Error bounds on the dipole moment μ_z of thiocyanate

Thiocyanate, NCS⁻, is linear, in the order N–C–S along z. It has N–C = 1.18 Å and C–S = 1.66 Å. Ĥ is the Coulomb Hamiltonian of 10 electrons (20 more are frozen) in 7 orbitals: 9σ² 2π⁴ 3π⁴ of Hartree–Fock (RHF) in aug-cc-pVDZ, and the span of their 2 most occupied MP2 natural virtuals. Its rounded integrals define a finite-basis problem, not the continuum one. Energies are in mEh, with totals counted from E(RHF) = −489.914 Eh. The Fock levels are 9σ −335 (56% on N), 2π −302 (46% on C), 3π −141 (76% on S) and 4π 513 (52% on C). Percentages are uncertified weights of orbitals on atoms and, below, of vectors in excitations i → a of the RHF determinant (only the largest are listed).

ψ is the lowest of 69 ¹A₁ states (in C₂v), and A is the dipole moment μ_z, Σqz over all charges q, about the centre of nuclear charge (in D). Operators are projected on these states. Enclose ⟨A⟩ in ψ from the means E, a and standard deviations σ, Δ of Ĥ, A in trial states φ: Ritz vectors in the Hartree–Fock determinant's Krylov spaces. A sharp floor under the second level may be used. Bounds are rounded outwards. Widths are taken from the printed bounds; other table entries, intermediate steps and diagnostics use unrounded values.

As an exception, ratios quoted in the text come from the printed numbers. Bounds on sin θ and the margin after ± are rounded up, and the worst-case cos θ down.

The one-electron matrix of A has the rounded eigenvalues −5.08 (×2), 2.91 (×2), 4.17, 8.58 (×2), and the frozen electrons add −15.43. Filling the unrounded ones from either end with 5 pairs gives A₋ = −15.8 ≤ A ≤ A₊ = 38.9. Shell by shell, RHF gives −15.431 (frozen electrons) + 2×4.174 (9σ) + 4×4.023 (2π) − 4×1.878 (3π) ≈ 1.50. The determinant's Δ² = 4×3.58² (3π → 4π) + 4×1.28² (2π → 4π) ≈ 7.60², and its σ² = 304² is 59% 2π² → 4π², 21% 2π 3π → 4π² and 19% 3π² → 4π². The second ¹A₁ level (85% 3π → 4π), rounded down, is β = 288. A verified Cholesky factorization of Ĥ − β plus a rank-one term proves that only ψ lies below it (this step needs the whole matrix, and is not timed below).

Write ψ = φ cos θ + χ sin θ, with χ ⊥ φ. Any admixture of levels above β adds to the spread of φ's energy, so (Temple, Eckart) tan θ ≤ σ/(β − E), which for Krylov 2 is 81.52/(288 + 66.8): at worst, sin θ = 0.224 and cos θ = 0.9745. If B ⪰ 0 has mean b in φ, Cauchy–Schwarz gives ⟨B⟩ ≥ ⟨ψ|B|φ⟩²/b ≥ (b cos θ − Δ sin θ)²/b for a positive bracket (Weinhold). Here a = 1.36 and Δ = 6.474. For B = A + 15.8 the bracket is 17.16×0.9745 − 6.474×0.224 = 15.27, so ⟨A⟩ ≥ −15.8 + 15.27²/17.16 ≈ −2.3. For B = 38.9 − A the bracket is 37.54×0.9745 − 6.474×0.224 = 35.13, so ⟨A⟩ ≤ 38.9 − 35.13²/37.54 ≈ 6.1. Without Δ, the bound a ± (A₊ − A₋) sin θ = 1.36 ± 12.3 is 2.9 times as wide.

The same steps for each trial state, with the milliseconds taken to find it, give:
φ | dimension | ms | E | σ | a | Δ | sin θ ≤ | lower | upper
RHF | 1 | <0.1 | 0.0 | 304 | 1.50 | 7.60 | 0.726 | −13.5 | 28.0
Krylov 2 | 2 | 0.3 | −66.8 | 81.5 | 1.36 | 6.47 | 0.224 | −2.3 | 6.1
Krylov 4 | 4 | 0.5 | −70.9 | 19.2 | 1.32 | 6.28 | 0.0534 | 0.6 | 2.1
Krylov 6 | 6 | 0.6 | −71.1 | 2.98 | 1.33 | 6.29 | 0.00831 | 1.22 | 1.44
Krylov 8 | 8 | 0.8 | −71.1 | 0.478 | 1.344 | 6.30 | 0.00134 | 1.326 | 1.361
Krylov 12 | 12 | 1 | −71.1 | 0.0138 | 1.34963 | 6.31 | 3.85×10⁻⁵ | 1.34914 | 1.35012

The RHF value, 1.498346, is first excluded by Krylov 6, and Krylov 12 proves that correlation in this space lowers ⟨A⟩ by 0.14822 to 0.14921 D. ⟨A⟩ is positive, as Krylov 4 is the first to prove. The width at Krylov 12 is 0.66% of 0.148, the distance from RHF's 1.498 to the uncertified true 1.350.

Diagonalization (uncertified) gives E₀ = −71.12 and ⟨A⟩ = 1.349645, and locates the slack. For some of the trial states, the table compares the bound on sin θ that an exact E₀ would allow with the true value, and then shows what the error χ is made of and how much it changes ⟨A⟩:
φ | E − E₀ | Eckart's √((E − E₀)/(β − E₀)) | true sin θ | χ | cosine of χ and (A − a)φ | linear term, sin 2θ ⟨χ, Aφ⟩ | ⟨A⟩ − a
Krylov 2 | 4.3 | 0.11 | 0.060 | 53% doubles | 0.0073 | 0.0056 | −0.0055
Krylov 4 | 0.21 | 0.025 | 0.015 | 70% doubles | 0.13 | 0.026 | 0.026
Krylov 6 | 0.0068 | 0.0044 | 0.0028 | 45% singles | 0.51 | 0.018 | 0.018
Krylov 8 | 0.00024 | 0.00083 | 0.00061 | 60% singles | 0.79 | 0.0060 | 0.0060

At Krylov 4, the bound on sin θ is 3.6 times the truth: it allows for an error only 359 above E₀, while the root-mean-square excitation is 1260. For Krylov 4, (A − a)φ is 90% singles and χ mainly doubles, and taking the two as parallel overstates the linear term 7.7-fold.

With Krylov 12's sin θ ≤ 3.85×10⁻⁵, other observables are bounded too:
observable | range | RHF | a | Δ | lower | upper
kinetic energy, ½Σp² over the 10 active electrons (in Eh) | [14.65, 20.74] | 15.3302 | 15.43431 | 0.923 | 15.43424 | 15.43439
occupation of 4π, the number of electrons in that shell | [0, 4] | 0 | 0.112928 | 0.472 | 0.112891 | 0.112965

Varying C–S, with new orbitals, Krylov 12 gives:
C–S | β − E | σ | sin θ ≤ | range | a | Δ | lower | upper
1.40 Å | 344 | 0.0109 | 3.18×10⁻⁵ | [−16.6, 33.8] | 2.57941 | 6.63 | 2.57898 | 2.57983
1.66 Å | 359 | 0.0138 | 3.85×10⁻⁵ | [−15.8, 38.9] | 1.34963 | 6.31 | 1.34914 | 1.35012
1.90 Å | 383 | 0.00398 | 1.04×10⁻⁵ | [−14.8, 44.3] | 0.87023 | 5.72 | 0.87010 | 0.87035
2.20 Å | 405 | 0.0217 | 5.37×10⁻⁵ | [−12.8, 52.2] | 1.4365 | 4.90 | 1.4359 | 1.4371
2.70 Å | 414 | 0.00682 | 1.65×10⁻⁵ | [−9.4, 65.6] | 3.95800 | 4.22 | 3.95785 | 3.95814

So ⟨A⟩ is lower at 1.90 Å than at any other value shown.